Freezing one spin at a time: a lower bound for a 15-site piece of the square lattice in the Hubbard model

The sites, with one orbital each, lie on a square grid:

 1   2   3   4
 5       6   7   8
 9  10      11  12
    13  14  15

The 17 nearest-neighbour bonds are 1–2–3–4, 6–7–8, 9–10, 11–12, 13–14–15, 1–5, 3–6, 4–7, 5–9, 7–11, 8–12, 10–13 and 11–15. The Hamiltonian is H = −t Σ hᵢⱼ + U Σ nᵢ↑nᵢ↓, where hᵢⱼ = Σσ (c†ᵢσ cⱼσ + h.c.) hops along a bond. Here t = 1 and U = 6, so energies are in units of t.

We bound E₀, the lowest energy of this finite lattice model with 10 electrons, from below using only 15×15 matrices.

Bounds are rounded outwards (lower ones down, upper ones up), unless marked “about”. Gaps and percentages come from the printed numbers.

The one-electron levels are ±2.564, ±1.895, ±1.863, ±1.332, ±1.125, ±0.537, ±0.194 and 0, so 10 free electrons close a shell below a gap of 0.588. Minimizing the one-body part and the interaction separately gives about −17.56. From above, the best determinant found, which breaks spin symmetry with |n↑ − n↓| up to 0.79, gives −9.584 and a matrix-product state of bond dimension 200 gives E₀ ≤ −12.126, a correlation energy of 2.542.

Every multiplet has a state with five electrons of each spin. Write H = H↑ + H↓, where H↑ has the up spins' one-body terms and half of the interaction. The down electrons don't move in H↑ (a Falicov–Kimball model), so its minimum is found by freezing them on five sites, raising those by 3, and filling the lowest five levels. H↓ has the same minimum. There are 3,003 patterns, in 2,288 symmetry classes, and all were bounded in interval arithmetic in 0.2 s. These are the lowest eight and the highest two. A bond is cut if just one of its ends holds a frozen electron.

frozen on | equivalent patterns | bonds cut | moving electrons there | energy ≥
{1, 4, 6, 8, 12} | 1 | 8 | 0.27 | −6.8696
{4, 6, 8, 9, 12} | 1 | 8 | 0.27 | −6.8670
{4, 6, 8, 12, 15} | 1 | 8 | 0.27 | −6.8652
{4, 6, 8, 12, 13} | 1 | 8 | 0.28 | −6.8641
{4, 8, 12, 14, 15} | 2 | 6 | 0.21 | −6.8417
{1, 2, 4, 8, 12} | 2 | 6 | 0.22 | −6.8413
{4, 8, 10, 12, 13} | 2 | 6 | 0.21 | −6.8317
{4, 5, 8, 9, 12} | 2 | 6 | 0.21 | −6.8315
{1, 3, 7, 9, 13} | 1 | 13 | 0.58 | −5.5374
{1, 3, 7, 9, 15} | 1 | 13 | 0.57 | −5.5241

With {1, 4, 6, 8, 12} frozen, the filled levels are −1.991, −1.722, −1.464, −1.069 and −0.624, and the next is 0.125. Before rounding, the filled levels add up to the table's first energy, so E₀ ≥ 2×(−6.8696) = −13.7392. That closes 70% of the distance from −17.56 to the upper bound and leaves 63% of the correlation energy.

Nothing yet makes the frozen and the moving electrons share one density, as the two spins do at Sᶻ = 0 in any multiplet. Adding Σ wᵢ(nᵢ↑ − nᵢ↓) to H↑ and subtracting it from H↓ leaves H unchanged, and keeps the halves mirror images. A moving electron now pays wᵢ and a frozen one −wᵢ. The table gives mean densities per spin and site for the pattern above, each rounded on its own, and tuned values of w, with w₁ = 0.

equivalent sites | frozen | moving | trial state | w
1 | 1 | 0.07 | 0.36 | 0
2 | 0 | 0.44 | 0.36 | −0.09
3 | 0 | 0.50 | 0.32 | 0.03
4, 6 | 1 | 0.06 | 0.29 | −0.24
5 | 0 | 0.51 | 0.34 | −0.09
7 | 0 | 0.56 | 0.31 | 0.07
8 | 1 | 0.04 | 0.31 | −0.15
9 | 0 | 0.45 | 0.36 | 0
10 | 0 | 0.45 | 0.36 | −0.09
11 | 0 | 0.42 | 0.32 | −0.07
12 | 1 | 0.03 | 0.31 | −0.07
13 | 0 | 0.47 | 0.34 | 0
14 | 0 | 0.44 | 0.36 | −0.09
15 | 0 | 0.49 | 0.37 | −0.01

lowest patterns now | bonds cut | filled levels' sum ≥ | Σw over the pattern | energy ≥
{4, 11, 13, 14, 15} | 5 | −6.9525 | −0.41 | −6.5425
{1, 2, 4, 5, 7} | 6 | −6.8914 | −0.35 | −6.5414
{4, 7, 10, 13, 14} | 6 | −6.8912 | −0.35 | −6.5412
{4, 9, 10, 13, 14} | 4 | −6.9607 | −0.42 | −6.5407
{4, 7, 11, 14, 15} | 5 | −6.8793 | −0.34 | −6.5393
{4, 8, 12, 14, 15} | 6 | −7.0988 | −0.56 | −6.5388

So E₀ ≥ 2×(−6.5425) = −13.0850, and the gap shrinks by 41%, to 38% of the correlation energy. For other U and electron numbers N the same steps give:

U | N | a lowest pattern at w = 0 | bonds cut | E₀ ≥ | with tuned w | E₀ ≤ (determinant)
−4 | 10 | {1, 3, 7, 10, 15} | 13 | −29.025 | −28.691 | −26.197
0.5 | 10 | {2, 4, 6, 8, 12} | 8 | −16.955 | −16.773 | −16.697
2 | 10 | {2, 4, 6, 8, 12} | 8 | −15.580 | −15.031 | −14.138
4 | 10 | {4, 6, 8, 9, 12} | 8 | −14.425 | −13.711 | −11.201
8 | 10 | {4, 8, 12, 14, 15} | 6 | −13.342 | −12.796 | −8.880
16 | 10 | {4, 8, 12, 14, 15} | 6 | −12.750 | −12.385 | −8.778
6 | 4 | {10, 13} | 2 | −8.881 | −8.510 | −7.854
6 | 6 | {13, 14, 15} | 2 | −11.902 | −11.512 | −9.800
6 | 8 | {8, 13, 14, 15} | 4 | −13.362 | −13.094 | −10.228
6 | 12 | {2, 4, 6, 8, 12, 14} | 10 | −12.343 | −11.686 | −8.047
6 | 14 | {2, 4, 5, 6, 8, 10, 14} | 14 | −10.092 | −9.664 | −6.245
6 | 16 | {1, 3, 7, 9, 11, 12, 13, 15} | 14 | −4.092 | −3.664 | −0.245